Stability against breakup of charges (−2, −1, +2, +1) of masses (5, 1.5, 1, 1)

Four point charges move in continuous three-dimensional space, with H = Σ pᵢ²/2mᵢ + Σᵢ<ⱼ qᵢqⱼ/rᵢⱼ and ħ = 1. Particles 1 to 4 have charges −2, −1, +2, +1 and masses 5, 1.5, 1, 1. E is the bottom of the spectrum, at zero total momentum. Labels such as 13 name groups of particles. Is there a bound state, and by how much?

All bounds are rounded outwards (lower ones down, upper ones up). Percentages come from the printed numbers and, except the first trial function's, are rounded down.

By the HVZ theorem the continuum starts at the lowest breakup into two fragments. A trial energy proves binding only against lower bounds on those. A fragment with no attraction counts as 0, and a pair with attraction −g/r and ν = 1/mᵢ + 1/mⱼ has −g²/(2ν). Triples are bounded below by a verified local energy (Barta) or by their pairs. Upper bounds come from Gaussians or from their own breakups. Rounded outwards:
13: g = 4, ν = 1.2, energy [−6.666667, −6.666666]
14: g = 2, ν = 1.2, energy [−1.666667, −1.666666]
23: g = 2, ν = 5/3, energy −1.2
24: g = 1, ν = 5/3, energy −0.3
123: [−6.678000, −6.666666], not shown to be below its pair 13
124: [−1.669300, −1.666666], not shown to be below its pair 14
134: [−6.680240, −6.666666], not shown to be below its pair 13
234: [−1.201620, −1.200000], not shown to be below its pair 23

The breakups are:
fragments | their charges | energy
13 + 24 | 0, 0 | [−6.966667, −6.966666]
134 + 2 | +1, −1 | [−6.680240, −6.666666]
123 + 4 | −1, +1 | [−6.678000, −6.666666]
14 + 23 | −1, +1 | [−2.866667, −2.866666]
124 + 3 | −2, +2 | [−1.669300, −1.666666]
234 + 1 | +2, −2 | [−1.201620, −1.200000]
12 + 34 | −3, +3 | 0
The lowest is 13 + 24.

A first trial function is exp(−Σ aᵢⱼrᵢⱼ²), with a₁₃ = 3.1, a₁₄ = 0.0053, a₂₃ = 0.0027, a₂₄ = 0.10 and the rest zero. Its kinetic energy is (3/2)Σaν ≈ (3/2)(3.1 × 1.2 + 0.0053 × 1.2 + 0.0027 × 5/3 + 0.10 × 5/3) ≈ 5.85. Each ⟨1/r⟩ is √(8/(πΩ)), where Ω is the pair's resistance in a network of conductances aᵢⱼ: Ω₁₂ = 129.4, Ω₁₃ = 0.3224, Ω₁₄ = 126.2, Ω₂₃ = 129.4, Ω₂₄ = 9.824, Ω₃₄ = 126.3. The potential energy is 2 × 0.1403 − 4 × 2.810 − 2 × 0.1420 − 2 × 0.1403 − 0.5091 + 2 × 0.1420 ≈ −11.75. The total, about −5.90, is 15% short of −6.966667.

Sums of such Gaussians, with every aᵢⱼ locally optimized as a random search adds terms, under a growing cap on their widths, give in ball arithmetic the upper bounds U. Margins are relative, and rounded down.
Gaussians | U | margin below −6.966667 | seconds
1 | −5.9120 | −15.2% | 0.06
3 | −6.8799 | −1.25% | 0.2
8 | −6.9540 | −0.182% | 0.6
20 | −6.965936 | −0.0105% | 1.2
60 | −6.966444 | −0.00321% | 2.8
200 | −6.966625 | −6.03×10⁻⁴% | 12

The best U stays 4.1×10⁻⁵ above the fragments' upper bound, with ⟨r₃₄⟩ = 130 in the last trial state. So no binding is found, though these bounds don't exclude it. A separate splitting of H into triples gives E ≥ −7.020, so the binding energy is at most 0.0534.